Local energies of the spin-(½, 3/2) Ising chain with single-ion anisotropy and a field along x

Each cell n ∈ ℤ has spins aₙ and bₙ of lengths ½ and 3/2 (ħ = 1), and

H = Σₙ [−aᶻₙbᶻₙ − bᶻₙaᶻₙ₊₁ − 0.25 (bᶻₙ)² − aˣₙ − bˣₙ].

Bound the ground-state energy per cell, e, by Barta's inequality with Jastrow functions.

Bounds are rounded outwards (lower ones down, upper ones and ⟨H⟩ up), but values after ≈ are rounded to the nearest. Gaps come from the printed bounds.

No off-diagonal element in the z basis is positive. The ground state is then nonnegative, so for any ψ > 0, e is an average of the local energy Hψ/ψ per cell over configurations, and at least its minimum. For spins of length s and z component m, put ψ = φ Π √binomial(2s, s + m). A step from m to m ± 1 then contributes s ∓ m in place of a square root. A pattern lists the sites in the order a₁, b₁, a₂, … and repeats. Single and double arrows are m = ±½ and ±3/2.

For φ = 1 the local energy is −4.0625 on ↑⇑, −2.5625 on ↑↑, −1.5625 on ↑↓, −1.0625 on ↑⇓, −3.3125 on ↑⇑↑↑ and −2.8125 on ↑⇑↑↓, and a search of all patterns finds nothing lower than −4.0625.

For φ = Πₙ u^((bᶻₙ)²), lowering aᶻₙ multiplies φ by 1; lowering bᶻₙ, by u^(−2bᶻₙ + 1) (with the values before the move).

pattern | local energy | at u = 3/2
↑⇑ | −2.5625 − 1.5u⁻² | −3.2292
↑↑ | −2.0625 − 0.5u² | −3.1875
↑↓ | −1.0625 − 0.5u² | −2.1875
↑⇓ | 0.4375 − 1.5u⁻² | −0.2292
↑⇑↑↑ | −2.3125 − 0.75u⁻² − 0.25u² | −3.2083

Each piece of the local energy depends on at most two consecutive spins, so a configuration is a path through overlapping words, and the lowest is a cycle. The table shows a few, including the lowest from a search of them all, the pattern ↑⇑, so e ≥ −155/48 ≈ −3.2292.

For φ = Πₙ u^(2 (aᶻₙbᶻₙ + bᶻₙaᶻₙ₊₁)) v^((bᶻₙ)²), lowering aᶻₙ multiplies φ by u^(−2bᶻₙ₋₁ − 2bᶻₙ); lowering bᶻₙ, by u^(−2aᶻₙ − 2aᶻₙ₊₁) v^(−2bᶻₙ + 1).

pattern | local energy | at u = 14/11, v = 5/4
↑⇑ | −2.0625 − 0.5u⁻⁶ − 1.5u⁻²v⁻² | −2.7728
↑↑ | −0.5625 − 1.5u⁻² − 0.5u²v² | −2.7540
↑↓ | 0.4375 − 0.5u⁻²v² − 1.5u² | −2.4746
↑⇓ | 0.9375 − 1.5u²v⁻² − 0.5u⁶ | −2.7427

With words of three spins, the search finds no cycle below the pattern ↑⇑, so e ≥ −2.7728.

For φ = Πₙ u^(2 (aᶻₙbᶻₙ + bᶻₙaᶻₙ₊₁)) v^(2 aᶻₙaᶻₙ₊₁) w^((bᶻₙ)²) t^(2 bᶻₙbᶻₙ₊₁), lowering aᶻₙ multiplies φ by u^(−2bᶻₙ₋₁ − 2bᶻₙ) v^(−2aᶻₙ₋₁ − 2aᶻₙ₊₁); lowering bᶻₙ, by u^(−2aᶻₙ − 2aᶻₙ₊₁) w^(−2bᶻₙ + 1) t^(−2bᶻₙ₋₁ − 2bᶻₙ₊₁).

pattern | local energy | at u = 24/19, v = 15/14, w = 8/7, t = 24/23
↑⇑ | −2.0625 − 0.5u⁻⁶v⁻² − 1.5u⁻²w⁻²t⁻⁶ | −2.7273
↑↑ | −0.5625 − 0.5(u⁻²v⁻² + u²w²t²) − u⁻²t⁻² | −2.5457
↑↓ | 0.4375 − 0.5(u⁻²w²t² + u²v⁻²) − u²t⁻² | −2.1685
↑⇓ | 0.9375 − 1.5u²w⁻²t⁻⁶ − 0.5u⁶v⁻² | −2.2512
↑⇑↑↑ | −1.3125 − 0.5(u⁻⁴v⁻² + u⁻²t⁻⁶) − 0.75u⁻²w⁻²t⁻² − 0.25u²w²t⁶ | −2.72942
↑⇑↓⇑↑↑ | −0.5625 − (1/3)(u⁻⁴ + u⁻²t⁻⁶) − w⁻²t⁻⁴ − (1/6)(u²w²t⁶ + u⁶v²) | −2.7266
↑⇑↓⇑↑⇓ | −19/48 − w⁻² − 0.5u²w⁻²t⁶ − (1/6)u⁶v² | −2.7271

With words of five spins, the search finds no cycle below the pattern ↑⇑↑↑, so e ≥ −2.7295.

A matrix-product state of bond dimension 16 gives e ≤ −2.6387. Each row below optimizes one factor for every product of z components of its type and of even degree. Distances count places in the order above. The factors printed above were simplified, so a row of the same type can do better. A gap is the distance to −2.6387 as a fraction of that bound's depth below the infinite-temperature energy of −0.3125.

products | factors | e ≥ | gap | some lowest patterns | ⟨H⟩ in ψ | time
one site | 1 | −3.214 | 25% | ↑⇑, ↑↑ | −2.075 | 0.01 s
pairs, distance ≤ 1 | 3 | −2.765 | 5.4% | ↑⇑, ↑↑, ↓⇑ | −2.527 | 0.01 s
pairs, distance ≤ 2 | 5 | −2.729 | 3.9% | ↑⇑, ↑⇑↑↑, ↑⇑↓⇑↑↑ | −2.553 | 0.01 s
pairs, distance ≤ 3 | 7 | −2.725 | 3.7% | ↑⇑, ↓⇓, ↑⇑↑↑ | −2.553 | 0.07 s
pairs, distance ≤ 4 | 9 | −2.718 | 3.4% | ↑⇑↑↑, ↑⇓↓⇓, ↑⇑↑⇑↑↑ | not computed | 0.4 s
degree ≤ 4, distance ≤ 2 | 13 | −2.671 | 1.4% | ↑⇑, ↑↑, ↓↓ | −2.582 | 0.2 s
degree ≤ 4, distance ≤ 3 | 25 | −2.664 | 1.1% | ↑⇑, ↑↑, ↑⇓ | −2.596 | 1 s

So local energies and that state give −2.664 ≤ e ≤ −2.6387. The lower bound comes from the optimized factors of the row “degree ≤ 4, distance ≤ 3”, by a separate certificate that is not printed. For comparison, locally translation-invariant density matrices on five spins give e ≥ −2.6472 (0.3 s), a gap of 0.0085, which is 3.0 times narrower than the 0.0253 of local energies. Altogether, with those density matrices, −2.6472 ≤ e ≤ −2.6387.